Lowest level of an octomino with free, repulsive and attractive walls

· · A ·
B C D ·
E F G H

In the union of these 8 unit squares, a particle has the energy ∫|∇ψ|² + ∮αψ², so that ∂ψ/∂n + αψ = 0 on the boundary. Here α = −1 along the bottom of EFGH and the top of A; α = 2 along the top of BC and the right of H; and α = 0 (free, or Neumann) on every other wall. Bound the lowest eigenvalue λ, in the continuum, and decide its sign. Also bound s = ∫ψ² over the walls with α = −1, for the normalized ground state.

Bounds are rounded outwards (lower ones down, upper ones up). Gaps and the bounds on s come from the printed numbers.

A constant ψ gives λ ≤ (2×3 − 1×5)/8 = 1/8. Along a straight run of squares, the energy per unit probability is at least the lowest level of an interval with the same length and end coefficients.

direction | runs | length | α at the ends | level ≥
along x | A | 1 | 0, 0 | 0
along x | BCD | 3 | 0, 0 | 0
along x | EFGH | 4 | 0, 2 | 0.122
along y | ADG | 3 | −1, −1 | −1.170
along y | BE, CF | 2 | −1, 2 | −0.975
along y | H | 1 | −1, 0 | −1.440

No square's two runs are cheaper than H's, so slicing gives λ ≥ −1.318.

From above, try a piecewise bilinear ψ with these corner values:

 ·  · 15 14  ·
 1  1  4  6  ·
 5  5  5  4  2
14 14 12  9  3

Summed over A to H, ∫|∇ψ|² = (552 + 96 + 60 + 12 + 486 + 394 + 244 + 166)/6 = 335 and ∫ψ² = (3696 + 372 + 534 + 816 + 3492 + 3112 + 2146 + 808)/36 = 416. The integral of ψ² is 2177/3 where α = −1 and 43/3 where α = 2. So λ ≤ −181/208 ≤ −0.8701.

Hersch's method gives each shared edge its own number p, and adds p∫ψ² over that edge to the energy on one side and −p∫ψ² on the other, which changes nothing in total. Each square then separates into intervals with these Robin coefficients at their ends (α at walls), and λ is at least the lowest square's level. The table gives each interval's two coefficients and its ground state, with rounded constants and coordinates measured within the square, and adds up the exact levels, each rounded down.

square | x ends: ground state | y ends: ground state | level ≥
A | (0, 0): 1 | (0.99, −1): cosh(1.00y + 2.6) | −1.004
B | (0, −0.07): cosh(0.268x) | (−1.06, 2): sinh(0.954(1−y) + 0.52) | −0.072 − 0.911 = −0.983
C | (0.07, −0.77): cosh(0.983x + 0.071) | (−0.68, 2): sinh(0.167(1−y) + 0.084) | −0.967 − 0.028 = −0.995
D | (0.77, 0): cos(0.779(1−x)) | (−0.28, −0.99): cosh(1.27y − 0.22) | 0.607 − 1.612 = −1.005
E | (0, −0.02): cosh(0.142x) | (−1, 1.06): sinh(0.991(1−y) + 1.7) | −0.021 − 0.982 = −1.003
F | (0.02, 0.09): cos(0.328x − 0.061) | (−1, 0.68): cosh(1.05(1−y) + 0.77) | 0.107 − 1.111 = −1.004
G | (−0.09, 0.44): cos(0.527x + 0.17) | (−1, 0.28): cosh(1.13(1−y) + 0.25) | 0.277 − 1.285 = −1.008
H | (−0.44, 2): sin(0.665(1−x) + 0.32) | (−1, 0): cosh(1.20(1−y)) | 0.442 − 1.440 = −0.998

Hence λ ≥ −1.008, set by G. Subdividing tightens this. Each row below uses the optimal p on its grid for the lower bound, and Rayleigh–Ritz with piecewise biquadratic functions for the upper one. The best trial state's kinetic energy is 0.963. Graded parts grow as 1:3:5:… from both ends.

parts per side | numbers p | functions | lower | upper | gap/kinetic energy | time
1 | 9 | 47 | −1.003 | −0.969 | 3.5% | 9 ms
2 equal | 50 | 157 | −0.988 | −0.974 | 1.5% | 20 ms
4 graded | 228 | 569 | −0.9806 | −0.9766 | 0.42% | 30 ms
8 graded | 968 | 2161 | −0.9781 | −0.9770 | 0.11% | 0.1 s
16 graded | 3984 | 8417 | −0.97739 | −0.97712 | 0.028% | 0.4 s

The attraction pulls λ below zero, which the bilinear trial state is the first to prove.

If α = −1 is changed to β, the old ground state shows that the new level is at most −0.97712 + (β + 1)s.

β | lower | upper | hence
−1.5 | −2.2163 | −2.2158 | s ≤ 2.48
−1.1 | −1.1867 | −1.1861 | s ≤ 2.10
−0.9 | −0.78632 | −0.78584 | s ≥ 1.90
−0.5 | −0.17924 | −0.17873 | s ≥ 1.59

The best biquadratic trial state has s = 2.00, with 58.8% along the bottom of EFGH and 41.2% along the top of A.